How densely can bosons fill a Landau level with some angular momenta forbidden?

Two species of bosons, in equal numbers, occupy one Landau level of the infinite plane, with magnetic length 1, and m is a pair's relative angular momentum. We bound the greatest filling ν, in particles per flux quantum, at which (a) no like pair has m = 0, and no unlike pair m = 3; (b) no like pair has m = 0 or 2, and no unlike pair m = 1 or 3; (c) no like pair has m = 0 or 4, and no unlike pair m = 1, 2 or 3.

Ceilings on ν are rounded up, and ratios come from the printed numbers.

A particle has on average aₘ ≥ 0 partners of relative angular momentum m in its own species, and bₘ ≥ 0 in the other. The guiding centres Rⱼ have three nonnegative structure factors s = ⟨|Σⱼσⱼ exp(ik·Rⱼ)|²⟩/N, averaged over angles. In s₊, σ = 1 and the mean density's peak is removed; in s₋, σ = ±1 by species; and in sₓ, σ flips the species. With [f] = ∫s f exp(−x/2) dx, x = k² and Laguerre's Lₘ(x),

aₘ = ν − 2(−1)ᵐ + ([Lₘ]₊ + [Lₘ]₋)/2, bₘ = ν + ([Lₘ]₊ − [Lₘ]₋)/2, [Lₘ]ₓ = (−1)ᵐ(2 + bₘ).

The last relation holds because swapping a pair's labels is, by the statistics, swapping its positions. Likewise aₘ = 0 for odd m. A nonnegative function has a nonnegative moment, and adding amplitudes until only ν is left caps ν. Interval arithmetic proves each inequality for all x ≥ 0.

(a) a₀ = b₃ = 0. Laughlin's Π(zᵢ − zⱼ)², with the species apart, reaches ν = 1/2.
W₊ = 0.865L₀ + 0.155L₁ − 0.02L₃ = 1 − 0.095x − 0.06x²/2 + 0.02x³/6 ≥ 0
W₋ = W₊ ≥ 0

x | 0.5 | 1 | 2 | 5 | 7.4 | 10 | 15
W₊ | 0.945 | 0.878 | 0.717 | 0.192 | 0.005 | 0.383 | 4.075

So 0 ≤ [W₊]₊ + [W₋]₋ = 2.92 − 2ν, and ν ≤ 1.4600.

(b) a₀ = a₂ = b₁ = b₃ = 0. Laughlin's Π(zᵢ − zⱼ)⁴, with the species apart, reaches ν = 1/4.
W₊ = 0.56L₀ + 0.255L₁ + 0.155L₂ + 0.04L₃ − 0.005L₅ = 1.005 − 0.66x + 0.225x²/2 + 0.01x³/6 − 0.025x⁴/24 + 0.005x⁵/120 ≥ 0
W₋ = W₊ ≥ 0

x | 0.5 | 1 | 2 | 2.7 | 3.2 | 7 | 10.4 | 14.1
W₊ | 0.703 | 0.458 | 0.133 | 0.027 | 0.004 | 0.668 | 1.067 | 0.786

So 0 ≤ [W₊]₊ + [W₋]₋ = 1.7 − 2.01ν, and ν ≤ 0.8458.

(c) a₀ = a₄ = b₁ = b₂ = b₃ = 0. Halperin's state, with powers 6 (like) and 4 (unlike), reaches ν = 1/5.
W₊ = 0.4955L₀ + 0.2595L₁ + 0.153L₂ + 0.0685L₃ + 0.024L₄ = 1.0005 − 0.867x + 0.5025x²/2 − 0.1645x³/6 + 0.024x⁴/24 ≥ 0
W₋ = 0.4965L₀ − 0.1985L₁ − 0.153L₂ − 0.0825L₃ + 0.024L₄ = 0.0865 + 0.656x − 0.2565x²/2 − 0.0135x³/6 + 0.024x⁴/24 ≥ 0
Y = 0.001L₀ ≥ 0

x | 0.5 | 0.9 | 2 | 2.9 | 4 | 6.3 | 7.4 | 10.8
W₊ | 0.626 | 0.404 | 0.068 | 0.001 | 0.054 | 0.230 | 0.232 | 0.010
W₋ | 0.382 | 0.572 | 0.884 | 0.926 | 0.771 | 0.142 | 0.005 | 2.983
Y | 0.001 | 0.001 | 0.001 | 0.001 | 0.001 | 0.001 | 0.001 | 0.001

So 0 ≤ [W₊]₊ + [W₋]₋ + [Y]ₓ = 1.988 − 2.001ν, and ν ≤ 0.9936.

Optimized ceilings on ν follow, first from the pair constraints up to a given m, and last with one group of them left out.

Constraints | (a) | (b) | (c) | Time
m ≤ 3 | 1.4575 | 1.0001 | – | 0.06 s
m ≤ 4 | – | – | 0.9896 | 0.07 s
m ≤ 5 | 1.3921 | 0.8250 | 0.9896 | 0.09 s
m ≤ 7 | 1.3895 | 0.8032 | 0.9298 | 0.1 s
m ≤ 11 | 1.3835 | 0.7972 | 0.9141 | 0.2 s
m ≤ 15 | 1.3787 | 0.7969 | 0.9064 | 0.3 s
m ≤ 19 | 1.3786 | 0.7968 | 0.9027 | 0.5 s
m ≤ 19 without the statistics' zeros | 1.9920 | 1.4092 | 1.0001 | –
m ≤ 19 without aₘ ≥ 0 | 1.4496 | 0.8194 | 0.9214 | –
m ≤ 19 without bₘ ≥ 0 | 1.3786 | 0.7969 | 0.9215 | –
m ≤ 19 without sₓ ≥ 0 | 1.3786 | 0.7968 | 0.9027 | –

So the greatest filling lies (a) between 1/2 and 1.3786, a ratio of 2.76; (b) between 1/4 and 0.7968, a ratio of 3.19; (c) between 1/5 and 0.9027, a ratio of 4.51. With pair constraints alone, the relaxations' optima begin with these uncertified amplitudes, where 0 means under 0.0005:

m | 0 | 1 | 2 | 3 | 4 | 5 | 6 | 7 | 8 | 9
(a) aₘ | 0 | 0 | 5.45 | 0 | 0 | 0 | 2.04 | 0 | 8.06 | 0
(a) bₘ | 1.60 | 0.18 | 3.58 | 0 | 1.92 | 0.0007 | 2.05 | 0.66 | 4.31 | 0.04
(b) aₘ | 0 | 0 | 0 | 0 | 5.89 | 0 | 0 | 0 | 0 | 0
(b) bₘ | 1.12 | 0 | 1.33 | 0 | 1.76 | 1.82 | 0.01 | 0.0006 | 1.16 | 0.002
(c) aₘ | 0 | 0 | 2.12 | 0 | 0 | 0 | 6.49 | 0 | 0 | 0
(c) bₘ | 1.68 | 0 | 0 | 0 | 3.92 | 0 | 2.13 | 0 | 0 | 1.66